A quantum dot of 16 unit cubes in three layers

Layer 1:
· · · ·
A B · ·
C D · ·

Layer 2:
· E F ·
G H I ·
J K L M

Layer 3:
· · N ·
· · · ·
O P · ·

Layers are stacked along z, with x to the right and y up the page. Bound the lowest eigenvalue λ of the continuum −∇² in the union of A to P, with ψ = 0 on its surface. Where is the coarse lower bound's slack?

Bounds are rounded outwards (lower ones down, upper ones up). Gaps come from the printed bounds.

Enlarging the dot lowers λ, so the enclosing 4×3×3 box gives λ ≥ π²(1/16 + 1/9 + 1/9) ≥ 2.810. The ball of the same volume 16, with a radius just under 1.5632, lies lower too (Faber–Krahn), so λ ≥ π²/1.5632² ≥ 4.038. Along a wall-to-wall chord of length ℓ, the kinetic energy is at least π²/ℓ² per unit probability. Summed over the axis-parallel chords through a point, 1/ℓ² is 1/16 + 1/9 + 1/9 = 41/144 in K; 1/16 + 1/9 + 1/4 = 61/144 in J; 1/9 + 1/9 + 1/4 = 17/36 in H; 1/9 + 1/4 + 1/4 = 11/18 in C, D, F and G; 1/4 + 1/4 + 1/4 = 3/4 in A and B; 1/16 + 1/9 + 1 = 169/144 in L; and no less in E, I, M, N, O and P. So λ ≥ 41π²/144 ≥ 2.810.

A plane section, which costs at least its own lowest level (certified separately), can replace two of the chords. Each cube then pays for its section and for the chord normal to it.

normal | sections and their lower bounds | a cheapest cube | λ ≥
x | BDEHKP 4.47; ACGJO 4.69; FILN 9.35; M 19.73 | K: 4.47 + π²/16 | 5.08
y | CDJKLMOP 3.26; ABGHI 4.69; EFN 9.58 | K: 3.26 + π²/9 | 4.35
z | EFGHIJKLM 2.67; ABCD 4.93; OP 12.33; N 19.73 | J: 2.67 + π²/9 | 3.76

The inscribed 2×2×2 box ABCDGHJK gives λ ≤ 3π²/4 ≤ 7.403. A better trial state mixes the normalized ground states of four boxes, each extended by zero: u₁ on ABCDGHJK (2×2×2, level 7.403), u₂ on CDJKOP (2×1×3, level 13.44), u₃ on EFHIKL (2×3×1, level 13.44) and u₄ on GHIJKL (3×2×1, level 13.44). Where they overlap, (∫uᵢuⱼ, ∫∇uᵢ·∇uⱼ) is (0.486, 2.94) for u₁u₂ and u₁u₄; (0.154, 0.170) for u₁u₃; (0.0816, −0.0223) for u₂u₃; (0.348, 1.63) for u₂u₄; (0.656, 7.92) for u₃u₄. These are rounded to the safe side, and ψ = 20u₁ + 2u₂ + 3u₃ + u₄ has ∫ψ² ≥ 497.1072 and ∫|∇ψ|² ≤ 3576.3324, so λ ≤ 7.195.

Hersch's method gives each shared face its own number p, and adds p∫ψ² over that face to the energy on one side and −p∫ψ² on the other, which changes nothing in total. Each cube then separates into intervals with these Robin coefficients at their ends (∞ at walls), and λ is at least the lowest cube's level. The table gives each interval's two coefficients and its ground state, with rounded constants and coordinates measured within the cube, and adds up the exact levels, each rounded down.

cube | x ends: ground state | y | z | level ≥
A | (∞, −0.3): sin(1.35x) | (0.1, ∞): sin(1.63(1−y)) | (∞, −0.2): sin(1.43z) | 1.82 + 2.66 + 2.05 = 6.53
B | (0.3, ∞): sin(1.74(1−x)) | (0.2, ∞): sin(1.69(1−y)) | (∞, −0.8): sin(0.759z) | 3.03 + 2.85 + 0.57 = 6.45
C | (∞, −0.2): sin(1.43x) | (∞, −0.1): sin(1.50y) | (∞, −0.2): sin(1.43z) | 2.05 + 2.26 + 2.05 = 6.36
D | (0.2, ∞): sin(1.69(1−x)) | (∞, −0.2): sin(1.43y) | (∞, −0.4): sin(1.26z) | 2.85 + 2.05 + 1.59 = 6.49
E | (∞, 1.1): sin(2.06x) | (−2.8, ∞): sinh(2.78(1−y)) | (∞, ∞): sin(πz) | 4.24 − 7.72 + 9.86 = 6.38
F | (−1.1, ∞): sinh(0.553(1−x)) | (−0.9, ∞): sin(0.542(1−y)) | (∞, 3.6): sin(2.53z) | −0.31 + 0.29 + 6.39 = 6.37
G | (∞, −0.4): sin(1.26x) | (−0.2, ∞): sin(1.43(1−y)) | (0.2, ∞): sin(1.69(1−z)) | 1.59 + 2.05 + 2.85 = 6.49
H | (0.4, 2): sin(1.30(1−x) + 0.57) | (−0.3, 2.8): sin(0.938(1−y) + 0.32) | (0.8, ∞): sin(1.96(1−z)) | 1.67 + 0.87 + 3.83 = 6.37
I | (−2, ∞): sinh(1.92(1−x)) | (−0.1, 0.9): cos(0.746y + 0.13) | (∞, ∞): sin(πz) | −3.67 + 0.55 + 9.86 = 6.74
J | (∞, −0.2): sin(1.43x) | (∞, 0.2): sin(1.69y) | (0.2, 2.3): sin(1.24(1−z) + 0.49) | 2.05 + 2.85 + 1.53 = 6.43
K | (0.2, 2.4): sin(1.25(1−x) + 0.48) | (∞, 0.3): sin(1.74y) | (0.4, 2.6): sin(1.37(1−z) + 0.48) | 1.56 + 3.03 + 1.87 = 6.46
L | (−2.4, 3.6): sinh(2.39(1−x) + 0.80) | (∞, 0.1): sin(1.63y) | (∞, ∞): sin(πz) | −5.73 + 2.66 + 9.86 = 6.79
M | (−3.6, ∞): sinh(3.59(1−x)) | (∞, ∞): sin(πy) | (∞, ∞): sin(πz) | −12.93 + 9.86 + 9.86 = 6.79
N | (∞, ∞): sin(πx) | (∞, ∞): sin(πy) | (−3.6, ∞): sinh(3.59(1−z)) | 9.86 + 9.86 − 12.93 = 6.79
O | (∞, −0.4): sin(1.26x) | (∞, ∞): sin(πy) | (−2.3, ∞): sinh(2.25(1−z)) | 1.59 + 9.86 − 5.06 = 6.39
P | (0.4, ∞): sin(1.79(1−x)) | (∞, ∞): sin(πy) | (−2.6, ∞): sinh(2.57(1−z)) | 3.20 + 9.86 − 6.61 = 6.45

Hence λ ≥ 6.36, set by C, which beats the planes' 5.08. Subdividing tightens this. Each row below uses the optimal p on its grid for the lower bound, and Rayleigh–Ritz with piecewise triquadratic functions for the upper one. Graded parts grow as 1:3:5 from both ends.

parts per side | numbers p | functions | lower | upper | gap/upper | time
1 | 23 | 49 | 6.46 | 6.94 | 6.9% | 10 ms
2 equal | 284 | 667 | 6.59 | 6.85 | 3.8% | 50 ms
4 equal | 2672 | 6679 | 6.69 | 6.82 | 1.9% | 0.9 s
4 graded | 2672 | 6679 | 6.730 | 6.812 | 1.2% | 1.0 s
6 graded | 9468 | 24179 | 6.765 | 6.807 | 0.62% | 10 s

With undivided cubes, the best p makes all 16 levels equal, and their Lagrange multipliers act as probabilities. On the best trial state the 16 inequalities have a total slack of 6.807 − 6.46 ≈ 0.35. The shares, uncertified, are:

cube | multiplier | trial probability | slack
K | 18.6% | 17.8% | 31.3%
H | 19.3% | 16.8% | 35.4%
J | 11.8% | 12.7% | 12.1%
G | 9.7% | 10.8% | 2.5%
B | 10.4% | 10.6% | 5.0%
D | 9.1% | 10.4% | 2.1%
C | 7.6% | 9.1% | 0.3%
A | 8.1% | 9.0% | 0.5%
I | 1.6% | 0.8% | 2.1%
L | 1.1% | 0.6% | 1.5%
P | 1.0% | 0.6% | 2.6%
O | 0.7% | 0.4% | 1.5%
E | 0.7% | 0.3% | 2.6%
the other three together | 0.3% | 0.1% | 0.5%